Ising model on the layered tetragonal lattice, with J₁, J₂, J₅ and J₆

The infinite layered tetragonal lattice consists of the integer points (x, y, z), with metric R² = 2x² + 2y² + 3z². Each site has a spin σ = ±1, and H = Σ J σᵢσⱼ, counting each pair once, with couplings labelled by symmetry class.

class | R² | example | pairs per site
1 | 2 | (0,0,0) to (1,0,0) | 2
2 | 3 | (0,0,0) to (0,0,1) | 1
5 | 7 | (0,0,0) to (1,1,1) | 4
6 | 8 | (0,0,0) to (2,0,0) | 2

Bound the ground-state energy per site, E₀, for (J₁, J₂, J₅, J₆) = (3, −3, 1, 1), (12, 11, −4, 4), (−12, 6, −2, 7), (5, −3, 1, 3) and (−6, 1, −1, 1).

With spatial averages C = ⟨σᵢσⱼ⟩, the energy per site is E = 2J₁C₁ + J₂C₂ + 4J₅C₅ + 2J₆C₆. An inequality that holds in every state of a small cluster can be averaged over all the cluster's symmetry images. That makes it a linear constraint on these moments in any configuration, periodic or not. Below, a, b, c, … are the values on a cluster's sites, in order, and brackets give the classes of their pairs. Each step adds a constraint that the last optimum violates, and minimizes E again. The steps were picked from a wider search, with the final certificate known.

For (3, −3, 1, 1), E = 6C₁ − 3C₂ + 4C₅ + 2C₆. Term by term, E ≥ −15 at the moments (C₁, C₂, C₅, C₆) = (−1, 1, −1, −1).
On the straight row a (0,0,0), b (1,0,0), c (2,0,0) [ab, bc in class 1; ac in 6], ⟨(a+b+c)²⟩ = 3 + 4C₁ + 2C₆ ≥ 1, as the sum is odd, so L₁ = 1 + 2C₁ + C₆ ≥ 0. It was −2 at the last optimum; now linear programming gives E ≥ −11 at (−1, 1, −1, 1).
On the tetrahedron a (0,0,0), b (0,0,1), c (1,1,0), d (1,0,0) [cd, da in 1; ab in 2; bc in 5], one of a = b, b ≠ c, c ≠ d, d ≠ a must fail. Their failure rates obey (1 − C₂)/2 + (1 + C₅)/2 + 2(1 + C₁)/2 ≥ 1, or L₂ = 2 + 2C₁ − C₂ + C₅ ≥ 0. It was −2; now E ≥ −9 at (0, 1, −1, −1).
On (0,0,0), (2,0,0), (1,1,1) [ac, bc in 5; ab in 6], (a+b+c)² ≥ 1 gives L₃ = 1 + 2C₅ + C₆ ≥ 0. It was −2; now E ≥ −7 at (−1/3, 1, −1/3, −1/3).
On a (−1,0,0), b (0,0,0), c (1,0,0), d (0,−1,1), e (0,0,1), f (0,1,1), add these lines, whose means follow the arrows:
  ab + bc + de + ef → 4C₁
  −2be → −2C₂
  ad + af + cd + cf → 4C₅
  ac + df → 2C₆
Over 2⁶ states the least sum is −4, so L₄ = 2 + 2C₁ − C₂ + 2C₅ + C₆ ≥ 0. It was −2/3; now E ≥ −6 at (−1/2, 1, 0, 0).
The certificate is E + 6 = (1/2)L₁ + L₂ + (3/2)L₄ + (1/2)(1 − C₂), in which no term is negative. From above, a search of periodic cells suggests σ = −1 only where 2x + y ≡ 0, 1 mod 4 (4-site cell). Per cell 6 of 8, 0 of 4, 8 of 16 and 4 of 8 pairs are antiparallel, which matches the optimum, so E₀ = −6.
Relative to the ordering energy (a uniformly random configuration’s energy minus this one’s), 6, the gap went 150%, 83%, 50%, 17%, 0, and dropping one constraint reopens it to 17% (L₁), 17% (L₂) or 17% (L₄). For general couplings the multipliers are (J₁ − 4J₅ + 2J₆)/2 on L₁, J₁ − 2J₆ on L₂, (4J₅ + 2J₆ − J₁)/2 on L₄ and (2J₆ − J₁ − 2J₂ − 4J₅)/2 on (1 − C₂). Varying J₆ alone, the proof holds for 1/2 ≤ J₆ ≤ 3/2. Below 1/2 the structure is beaten by σ = −1 only where x + y + z ≡ 0 mod 2 (2-site cell), with moments (−1, −1, −1, 1). Above 3/2 it is beaten by σ = −1 only where x − y ≡ 0, 1 mod 4 (4-site cell), with moments (0, 1, 0, −1).

For (12, 11, −4, 4), E = 24C₁ + 11C₂ − 16C₅ + 8C₆. With L₁ to L₄, E ≥ −43 at (−1, −1, 1, 1).
On the tetrahedron a (1,1,0), b (0,0,1), c (0,0,0), d (1,0,0) [cd, da in 1; bc in 2; ab in 5], one of a = b, b ≠ c, c ≠ d, d ≠ a must fail. Their failure rates obey (1 − C₅)/2 + (1 + C₂)/2 + 2(1 + C₁)/2 ≥ 1, or L₅ = 2 + 2C₁ + C₂ − C₅ ≥ 0. It was −2; now E ≥ −35 at (0, −1, 1, −1).
On the sites of L₃, (a+b−c)² ≥ 1 gives L₆ = 1 − 2C₅ + C₆ ≥ 0. It was −2; now E ≥ −27 at (−1/3, −1, 1/3, −1/3).
On the sites of L₄, add:
  ab + bc + de + ef → 4C₁
  2be → 2C₂
  −(ad + af + cd + cf) → −4C₅
  ac + df → 2C₆
Over 2⁶ states the least sum is −4, so L₇ = 2 + 2C₁ + C₂ − 2C₅ + C₆ ≥ 0. It was −2/3; now E ≥ −23 at (−1/2, −1, 0, 0).
The certificate is E + 23 = 2L₁ + 4L₅ + 6L₇ + (1 + C₂). Take σ = −1 only where 2x + y + 2z ≡ 0, 1 mod 4 (4-site cell). Per cell 6 of 8, 4 of 4, 8 of 16 and 4 of 8 pairs are antiparallel, which matches the optimum, so E₀ = −23.
Relative to the ordering energy, 23, the gap went 87%, 52%, 17%, 0, and dropping one constraint reopens it to 7.2% (L₁), 17% (L₅) or 17% (L₇). The simpler choice of σ = −1 only where x + y ≡ 0 mod 2 (2-site cell) has moments (−1, 1, 1, 1), so the certificate's nonzero term is 1 + C₂ = 2, and it lies 2 above the lower bound.

For (−12, 6, −2, 7), E = −24C₁ + 6C₂ − 8C₅ + 14C₆. With L₁ to L₇, E ≥ −44 at (1, −1, 0, −1).
On the sites of L₁, (a−b+c)² ≥ 1 gives L₈ = 1 − 2C₁ + C₆ ≥ 0. It was −2; now E ≥ −24 at (1, −1, 1, 1).
On the tetrahedron a (0,0,0), b (1,0,0), c (1,1,0), d (0,0,1) [ab, bc in 1; da in 2; cd in 5], one of a = b, b = c, c = d, d ≠ a must fail. Their failure rates obey 2(1 − C₁)/2 + (1 − C₅)/2 + (1 + C₂)/2 ≥ 1, or L₉ = 2 − 2C₁ + C₂ − C₅ ≥ 0. It was −2; now E ≥ −64/3 at (1/3, −1, 1/3, −1/3).
On the sites of L₄, add:
  −(ab + bc + de + ef) → −4C₁
  2be → 2C₂
  −(ad + af + cd + cf) → −4C₅
  ac + df → 2C₆
Over 2⁶ states the least sum is −4, so L₁₀ = 2 − 2C₁ + C₂ − 2C₅ + C₆ ≥ 0. It was −2/3; now E ≥ −20 at (0, −1, 0, −1).
The certificate is E + 20 = 2L₆ + 10L₈ + 2L₁₀ + 4(1 + C₂). Take σ = −1 only where x − y + 2z ≡ 0, 1 mod 4 (4-site cell). Per cell 4 of 8, 4 of 4, 8 of 16 and 8 of 8 pairs are antiparallel, which matches the optimum, so E₀ = −20.
Relative to the ordering energy, 20, the gap went 120%, 20%, 6.7%, 0, and dropping one constraint reopens it to 60% (L₈) or 6.7% (L₁₀). Dropping just L₆ costs nothing. As C₆ = −1 + L₆ + L₈ − L₁₀ + (1 + C₂), and C₆ ≥ −1 always, any configuration within ε of E₀ has −1 ≤ C₆ ≤ −1 + (1/2)ε.

For (5, −3, 1, 3), E = 10C₁ − 3C₂ + 4C₅ + 6C₆. With L₁ to L₁₀, E ≥ −9 at (0, 1, 0, −1).
The certificate is E + 9 = 4L₁ + L₃ + L₄ + 2(1 − C₂). Take σ = −1 only where x − y ≡ 0, 1 mod 4 (4-site cell). Per cell 4 of 8, 0 of 4, 8 of 16 and 8 of 8 pairs are antiparallel, which matches the optimum, so E₀ = −9.
Relative to the ordering energy, 9, dropping one constraint reopens the gap to 22% (L₁) or 7.4% (L₄). Dropping just L₃ costs nothing. The simpler choice of σ = −1 only where x + y + z ≡ 0 mod 2 (2-site cell) has moments (−1, −1, −1, 1), so the certificate's nonzero term is 1 − C₂ = 2, and it lies 2·2 = 4 above the lower bound.

For (−6, 1, −1, 1), E = −12C₁ + C₂ − 4C₅ + 2C₆. With L₁ to L₁₀, E ≥ −13 at (1, 1, 1, 1).
The certificate is E + 13 = (3/2)L₆ + (1/2)L₈ + L₉ + 9(1 − C₁). Take σ = +1 everywhere. Per cell 0 of 2, 0 of 1, 0 of 4 and 0 of 2 pairs are antiparallel, which matches the optimum, so E₀ = −13.
For general couplings the multipliers are (−J₂ − 4J₅)/2 on L₆, (J₂ + 4J₅ + 4J₆)/2 on L₈, J₂ on L₉ and −2J₁ − 3J₂ − 4J₅ − 4J₆ on (1 − C₁). Varying J₅ alone, the proof holds for −5/4 ≤ J₅ ≤ −1/4. Above −1/4 the structure is beaten by σ = −1 only where z ≡ 0 mod 2 (2-site cell), with moments (1, −1, −1, 1).

The searches whose results were kept took 0.2 s, with candidate clusters and inequalities already listed.